Planar squeezing of a spin 10: bounds from sums of squares

How closely can a spin have both S_x = 9 and S_y = 0? The mean of (S_x − 9)² + 0.5 S_y² is that of H + 81. On the 21 states of S = 10, with [S_x, S_y] = iS_z,
H = S_x² + 0.5 S_y² − 18 S_x.
Bound the lowest eigenvalue E.

Bounds are rounded outwards (lower ones down, upper ones up). Gaps and percentages come from the printed numbers, unless stated otherwise.

A coherent state along the unit vector n has ⟨S_x²⟩ = 95 n_x² + 5, so ⟨H⟩ = 95 n_x² + 47.5 n_y² − 180 n_x + 7.5. At n = (√0.8976, 0, 0.32), E ≤ −77.76. At the unrounded minimum the curvatures of ⟨H⟩/S are 1.947 and 9.500, so harmonic fluctuations would lower its −77.763 by (√9.500 − √1.947)²/4, to −78.474 (uncertified). With m the projection on the unrounded best n, the states m = 9 and 8 lie 5.72 and 12.6 above m = 10, and |⟨10|H|8⟩| ≈ 2.74. Mixing m ≥ 8 gives E ≤ −78.355, m ≥ 6 gives E ≤ −78.625, m ≥ 2 gives E ≤ −78.959 and m ≥ −6 gives E ≤ −78.986.

Berezin–Lieb. H is an integral over coherent-state projectors, which resolve the identity, of a function found by S_x → 11 n_x and S_x² → 11·11.5 n_x² − 5.5. So E is at least that function's minimum on the sphere. The function is 126.5 n_x² + 63.25 n_y² − 198 n_x − 8.25. Completing squares, E ≥ −8.25 − 99²/126.5 ≥ −85.73.

Real squares. No multiple of the Casimir S_x² + S_y² + S_z² = 110 is needed. Completing each square, E ≥ 0 − 9² ≥ −81.00. Equality would need the sharp values S_x = 9 and S_y = 0, against ΔS_y ΔS_z ≥ |⟨S_x⟩|/2 = 4.5.

Complex squares are positive too, and bring in the commutators:
A = 1.01 S_x − 8.965, A†A = 1.0201 S_x² − 18.1093 S_x + 80.371225,
B = 0.01 S_z − 0.07 iS_y, B†B = 0.0049 S_y² + 0.0001 S_z² − 0.0007 S_x.
With 0.01 times the Casimir,
H + 1.1 = 1.01 S_x² + 0.51 S_y² + 0.01 S_z² − 18 S_x = A†A/1.01 + B†B/0.01 + r S_y² − 8.965²/1.01,
where r = 0.51 − 0.07²/0.01 ≈ 0.020 > 0. So E ≥ −1.1 − 8.965²/1.01 ≥ −80.68.

Diagonalization gives E ≤ −78.98690, which is about 1.22 below the best coherent state's −77.763. Gaps are shares of that 1.22. The ground state's unrounded moments give ⟨A†A/1.01⟩ ≈ 1.3, ⟨B†B/0.01⟩ ≈ 0.31 and ⟨r S_y²⟩ ≈ 0.034. The harmonic estimate is too high by 42%. The best sums of squares of polynomials of degree d in the spin give these bounds, beside the (uncertified) moments of their dual solutions. Each row has its own certificate, which isn't printed, so d = 1 can beat the rounded squares above.
d | operators | E ≥ | gap | ⟨S_x²⟩ | ⟨S_y²⟩ | ⟨S_z²⟩ | ⟨S_x⟩ | time
1 | 4 | −80.66257 | 137% | 78.65 | 0.64 | 30.71 | 8.87 | 30 ms
2 | 9 | −78.99022 | 0.27% | 93.21 | 1.70 | 15.09 | 9.61 | 70 ms
3 | 16 | −78.98691 | 0.00082% | 93.29 | 1.71 | 15.00 | 9.62 | 0.2 s
exact | – | −78.98691 | – | 93.29 | 1.71 | 15.00 | 9.62 | –

For other spins, with the linear terms multiplied by S/10, the energy, that scale and each method's gap are below. The row S = 10 uses the figures above, and the others unrounded ones.
S | E ≤ | scale | Berezin–Lieb | real squares | d = 1 | d = 2
5/2 | −4.51 | 0.137 | 1856% | 402% | 287% | ≤0.01%
5 | −19.22 | 0.477 | 831% | 214% | 163% | 0.035%
10 | −78.98 | 1.22 | 553% | 165% | 137% | 0.27%
20 | −319.52 | 2.22 | 571% | 201% | 183% | 2.1%
40 | −1285.14 | 2.74 | 947% | 396% | 378% | 21%